The Neumann gap of a polyomino of 15 squares

· A · · · ·
· B · C · ·
D E F G H I
J K L M N ·
· O · · · ·

With ∂ψ/∂n = 0 on the boundary of these 15 unit squares, the continuum −∇² has λ₁ = 0. Bound λ₂. Does the Payne–Weinberger bound for convex regions survive?

Bounds are rounded outwards (lower ones down, upper ones up). Widths and ratios come from the printed bounds.

Let m be the mean of ψ on a square. Over adjacent pairs, Σ(m − m′)² ≤ ∫|∇ψ|², and the variance within the squares is at most ∫|∇ψ|²/π². Adding the variances between and within them gives 1/λ₂ ≤ 1/a + 1/π², where a is the gap of the squares' graph Laplacian.

Dropping DJ, EK, GM and HN leaves a tree. Join every pair of squares by its path. By Cauchy–Schwarz, 15/a is at most the largest total length of the paths through one link.

link | smaller side | sizes | each side's summed distances to it | total length
FL | JKLMNO | 6, 9 | 8, 16 | 6×9 + 9×8 + 6×16 = 222
EF | ABDE | 4, 11 | 4, 22 | 4×11 + 11×4 + 4×22 = 176
FG | CGHI | 4, 11 | 4, 22 | 4×11 + 11×4 + 4×22 = 176
KL | JKO | 3, 12 | 2, 28 | 3×12 + 12×2 + 3×28 = 144
BE | AB | 2, 13 | 1, 34 | 2×13 + 13×1 + 2×34 = 107
GH | HI | 2, 13 | 1, 34 | 2×13 + 13×1 + 2×34 = 107
LM | MN | 2, 13 | 1, 30 | 2×13 + 13×1 + 2×30 = 99
AB | A | 1, 14 | 0, 47 | 14 + 47 = 61
HI | I | 1, 14 | 0, 47 | 14 + 47 = 61
MN | N | 1, 14 | 0, 43 | 14 + 43 = 57
JK | J | 1, 14 | 0, 41 | 14 + 41 = 55
KO | O | 1, 14 | 0, 41 | 14 + 41 = 55
CG | C | 1, 14 | 0, 36 | 14 + 36 = 50
DE | D | 1, 14 | 0, 36 | 14 + 36 = 50

So a ≥ 5/74 and λ₂ ≥ 0.0671. The full Laplacian has the diagonal (1, 2, 1, 2, 4, 3, 4, 3, 1, 2, 4, 3, 3, 2, 1). With 0.211 taken off it, the pivots are 0.789, 0.522, 0.789, 1.79, 1.31, 2.03, 2.03, 2.30, 0.353, 0.870, −0.465, 11.1, 2.61, 0.398, 0.020. Only K's is negative, so a > 0.211 and λ₂ ≥ 0.206. From above, try a bilinear ψ with these corner values:

  · −18 −18   ·   ·   ·   ·
  · −16 −16  11  10   ·   ·
−12 −12  −8   7  12  18  20
−12 −10  −4   4  12  17  20
−11  −9  −5   4  12  15   ·
  ·  −8  −8   ·   ·   ·   ·

Summed from A to O, ∫|∇ψ|² = (24 + 256 + 66 + 16 + 208 + 844 + 276 + 184 + 40 + 30 + 154 + 436 + 384 + 106 + 46)/6 = 1535/3, ∫ψ² = (10416 + 6208 + 3624 + 4768 + 2704 + 412 + 2892 + 7924 + 12676 + 3984 + 1840 + 220 + 2496 + 7108 + 2044)/36 = 17329/9 and ∫ψ = −5/4. Without its mean, ψ gives λ₂ ≤ 0.266. On triangles of diameter h, Crouzeix–Raviart elements with Liu's correction, and conforming linear ones, give these lower and upper bounds:

h | edges | lower | upper | width/upper | time
1 | 102 | 0.223 | 0.269 | 17% | 8 ms
1/2 | 384 | 0.235 | 0.254 | 7.5% | 20 ms
1/4 | 1488 | 0.2408 | 0.2477 | 2.8% | 40 ms
1/8 | 5856 | 0.2428 | 0.2456 | 1.1% | 0.3 s (also bounding λ₃ to λ₆)

The farthest corners are 6 apart across and 2 in height. For a convex region, Payne and Weinberger would give λ₂ ≥ π²/40 ≥ 0.24674. Here that is false: it is 1.005 times the upper bound 0.2456.